Ising frustrated two-leg ladder, with J₁, J₂, J₃, J₄ and h

Each cell of an infinite frustrated two-leg ladder has spins a and b, each ±1. A prime marks a spin of the previous cell, and a double prime one of the cell before that. The energy is the sum over cells of w = J₁ab + J₂(aa′ + bb′) + J₃(ab′ + ba′) + J₄(aa″ + bb″) − h(a + b). Bound the least energy per cell, E₀, over all sequences, for (J₁, J₂, J₃, J₄, h) = (2, 2, 7, 3, 22), (2, 3, −2, 2, 5) and (−2, −2, 1, 2, 2).

Write a cell (a, b) as U = ++, X = +−, Y = −+ or D = −−. A sequence is a walk v → v′ on 16 states, the last two cells, and w(x) is the cost of appending x. For any function u, u(v′) − u(v) telescopes, so E₀ ≥ min [w + u(v′) − u(v)] over all steps. Any cycle's mean cost is an upper bound, and the best u reaches the minimum mean cycle.

For (2, 2, 7, 3, 22), no step is cheaper than appending U to DD, so E₀ ≥ 2 − 4 − 14 − 6 − 44 = −66. Let fₖ(v) = min [w + fₖ₋₁(v′)], with f₀ = 0, be the least cost of k steps from v.

v | w(U) | w(X) | w(Y) | w(D) | f₁ | f₂ | f₃ | f₄
UU | −18 | −2 | −2 | 22 | −18 | −38 | −62 | −82
UX | −36 | −12 | 8 | 40 | −36 | −60 | −80 | −104
UY | −36 | 8 | −12 | 40 | −36 | −60 | −80 | −104
UD | −54 | −2 | −2 | 58 | −54 | −84 | −102 | −122
XU | −24 | 4 | −8 | 28 | −24 | −44 | −68 | −88
XX | −42 | −6 | 2 | 46 | −42 | −66 | −86 | −110
XY | −42 | 14 | −18 | 46 | −42 | −66 | −86 | −110
XD | −60 | 4 | −8 | 64 | −60 | −90 | −108 | −128
YU | −24 | −8 | 4 | 28 | −24 | −44 | −68 | −88
YX | −42 | −18 | 14 | 46 | −42 | −66 | −86 | −110
YY | −42 | 2 | −6 | 46 | −42 | −66 | −86 | −110
YD | −60 | −8 | 4 | 64 | −60 | −90 | −108 | −128
DU | −30 | −2 | −2 | 34 | −30 | −48 | −68 | −92
DX | −48 | −12 | 8 | 52 | −48 | −72 | −92 | −116
DY | −48 | 8 | −12 | 52 | −48 | −72 | −92 | −116
DD | −66 | −2 | −2 | 70 | −66 | −96 | −114 | −134

Cutting the walk into free pieces of k steps gives E₀ ≥ min fₖ/k = −66, −48, −38, −67/2. Karp's algorithm finds the cycle (UXUY), which gives E₀ ≤ −22, leaving gaps of 48%, 28%, 17%, 13%. Gaps are relative to the full range of the energy per cell, from the minimum to the maximum mean cycle, 92. Take u = min [fₖ + 22k] over k = 0 to 4. Then no excess Δ = w + u(v′) − u(v) + 22 is negative:

v | u | Δ(U) | Δ(X) | Δ(Y) | Δ(D)
UU | 0 | 4 | 4 | 4 | 4
UX | −16 | 0 | 4 | 24 | 32
UY | −16 | 0 | 24 | 4 | 32
UD | −40 | 0 | 32 | 32 | 68
XU | −2 | 0 | 12 | 0 | 12
XX | −22 | 0 | 16 | 24 | 44
XY | −22 | 0 | 36 | 4 | 44
XD | −46 | 0 | 44 | 32 | 80
YU | −2 | 0 | 0 | 12 | 12
YX | −22 | 0 | 4 | 36 | 44
YY | −22 | 0 | 24 | 16 | 44
YD | −46 | 0 | 32 | 44 | 80
DU | −8 | 0 | 12 | 12 | 24
DX | −28 | 0 | 16 | 36 | 56
DY | −28 | 0 | 36 | 16 | 56
DD | −52 | 0 | 44 | 44 | 92

Δ vanishes along UY → YU → UX → XU → UY, which repeats (UXUY), so E₀ = −h = −22. No other cycle ties. A cheapest fault, …(UXUY) UUY (UXUY)…, pays 4 on UU → UY. Now vary h ≥ 0 alone. As E₀ is concave, certificates at the crossings and limits (not shown) prove the whole table.

a ground state | E₀ | range
(UD) | −10 | 0 ≤ h ≤ 6
(UUD) | (−18 − 2h)/3 | 6 ≤ h ≤ 18
(UXUY) | −h | 18 ≤ h ≤ 26
(U) | 26 − 2h | h ≥ 26

For (2, 3, −2, 2, 5), no step is cheaper than appending Y to XX, so E₀ ≥ −2 − 6 − 4 − 4 = −16.

v | w(U) | w(X) | w(Y) | w(D) | f₁ | f₂ | f₃ | f₄
UU | −2 | −2 | −2 | 6 | −2 | −14 | −22 | −30
UX | −4 | 8 | −12 | 8 | −12 | −20 | −28 | −38
UY | −4 | −12 | 8 | 8 | −12 | −20 | −28 | −38
UD | −6 | −2 | −2 | 10 | −6 | −16 | −22 | −32
XU | −6 | 2 | −6 | 10 | −6 | −18 | −26 | −34
XX | −8 | 12 | −16 | 12 | −16 | −24 | −32 | −42
XY | −8 | −8 | 4 | 12 | −8 | −16 | −26 | −34
XD | −10 | 2 | −6 | 14 | −10 | −20 | −26 | −36
YU | −6 | −6 | 2 | 10 | −6 | −18 | −26 | −34
YX | −8 | 4 | −8 | 12 | −8 | −16 | −26 | −34
YY | −8 | −16 | 12 | 12 | −16 | −24 | −32 | −42
YD | −10 | −6 | 2 | 14 | −10 | −20 | −26 | −36
DU | −10 | −2 | −2 | 14 | −10 | −14 | −24 | −32
DX | −12 | 8 | −12 | 16 | −12 | −20 | −30 | −38
DY | −12 | −12 | 8 | 16 | −12 | −20 | −30 | −38
DD | −14 | −2 | −2 | 18 | −14 | −24 | −28 | −38

So E₀ ≥ min fₖ/k = −16, −12, −32/3, −21/2. Karp's algorithm finds the cycle (UXY), which gives E₀ ≤ −26/3, leaving gaps of 28%, 13%, 7.5%, 6.9%. Gaps are relative to the full range, 80/3. Take u = min [fₖ + (26/3)k] over k = 0 to 4. Then no excess Δ = w + u(v′) − u(v) + 26/3 is negative:

v | u | Δ(U) | Δ(X) | Δ(Y) | Δ(D)
UU | 0 | 20/3 | 10/3 | 10/3 | 44/3
UX | −10/3 | 22/3 | 38/3 | 0 | 52/3
UY | −10/3 | 22/3 | 0 | 38/3 | 52/3
UD | 0 | 4/3 | 8/3 | 8/3 | 12
XU | −2/3 | 10/3 | 8 | 0 | 58/3
XX | −22/3 | 22/3 | 62/3 | 0 | 76/3
XY | 0 | 0 | 2/3 | 16/3 | 18
XD | −8/3 | 0 | 28/3 | 4/3 | 56/3
YU | −2/3 | 10/3 | 0 | 8 | 58/3
YX | 0 | 0 | 16/3 | 2/3 | 18
YY | −22/3 | 22/3 | 0 | 62/3 | 76/3
YD | −8/3 | 0 | 4/3 | 28/3 | 56/3
DU | −4/3 | 0 | 14/3 | 14/3 | 24
DX | −4 | 0 | 40/3 | 2/3 | 26
DY | −4 | 0 | 2/3 | 40/3 | 26
DD | −20/3 | 0 | 28/3 | 28/3 | 80/3

Δ vanishes along XY → YU → UX → XY, which repeats (UXY), so E₀ = (2J₃ − J₁ − 2J₂ − 2J₄ − 2h)/3 = −26/3. The only other such cycle, (UYX), shares no state with it, so there is no residual entropy. Now vary J₃ alone.

a ground state | E₀ | range
(XY) | 2J₃ − 4 | J₃ ≤ −5/2
(UXY) | (2J₃ − 22)/3 | −5/2 ≤ J₃ ≤ 2
(UUD) | (−14 − 2J₃)/3 | 2 ≤ J₃ ≤ 7/2
(UD) | −2J₃ | J₃ ≥ 7/2

For (−2, −2, 1, 2, 2), no step is cheaper than appending U to DU, so E₀ ≥ −2 − 4 + 2 − 4 − 4 = −12.

v | w(U) | w(X) | w(Y) | w(D) | f₁ | f₂ | f₃ | f₄
UU | −4 | 2 | 2 | 0 | −4 | −8 | −12 | −24
UX | −2 | −4 | 8 | −2 | −4 | −10 | −18 | −22
UY | −2 | 8 | −4 | −2 | −4 | −10 | −18 | −22
UD | 0 | 2 | 2 | −4 | −4 | −12 | −24 | −28
XU | −8 | 6 | −2 | 4 | −8 | −12 | −16 | −20
XX | −6 | 0 | 4 | 2 | −6 | −14 | −18 | −22
XY | −6 | 12 | −8 | 2 | −8 | −14 | −22 | −26
XD | −4 | 6 | −2 | 0 | −4 | −16 | −20 | −24
YU | −8 | −2 | 6 | 4 | −8 | −12 | −16 | −20
YX | −6 | −8 | 12 | 2 | −8 | −14 | −22 | −26
YY | −6 | 4 | 0 | 2 | −6 | −14 | −18 | −22
YD | −4 | −2 | 6 | 0 | −4 | −16 | −20 | −24
DU | −12 | 2 | 2 | 8 | −12 | −16 | −20 | −24
DX | −10 | −4 | 8 | 6 | −10 | −18 | −22 | −26
DY | −10 | 8 | −4 | 6 | −10 | −18 | −22 | −26
DD | −8 | 2 | 2 | 4 | −8 | −20 | −24 | −28

So E₀ ≥ min fₖ/k = −12, −10, −8, −7. Karp's algorithm finds the cycle (UUDD), which gives E₀ ≤ −6, leaving gaps of 33%, 22%, 11%, 5.6%. Gaps are relative to the full range, 18. Take u = min [fₖ + 6k] over k = 0 to 4. Then no excess Δ = w + u(v′) − u(v) + 6 is negative:

v | u | Δ(U) | Δ(X) | Δ(Y) | Δ(D)
UU | 0 | 2 | 8 | 8 | 0
UX | 0 | 2 | 0 | 10 | 0
UY | 0 | 2 | 10 | 0 | 0
UD | −6 | 6 | 8 | 8 | 0
XU | −2 | 0 | 14 | 6 | 6
XX | −2 | 0 | 6 | 8 | 6
XY | −4 | 2 | 18 | 0 | 8
XD | −4 | 0 | 10 | 2 | 2
YU | −2 | 0 | 6 | 14 | 6
YX | −4 | 2 | 0 | 18 | 8
YY | −2 | 0 | 8 | 6 | 6
YD | −4 | 0 | 2 | 10 | 2
DU | −6 | 0 | 14 | 14 | 14
DX | −6 | 0 | 6 | 16 | 14
DY | −6 | 0 | 16 | 6 | 14
DD | −8 | 0 | 10 | 10 | 10

Δ vanishes along DD → DU → UU → UD → DD, which repeats (UUDD), so E₀ = J₁ − 2J₄ = −6. No other cycle ties. A cheapest fault, …(UUDD) UUUDD (UUDD)…, pays 2 on UU → UU. Now vary J₂ alone.

a ground state | E₀ | range
(U) | 2J₂ | J₂ ≤ −3
(UUDD) | −6 | −3 ≤ J₂ ≤ 1
(UUD) | (−16 − 2J₂)/3 | 1 ≤ J₂ ≤ 4
(UD) | −2J₂ | J₂ ≥ 4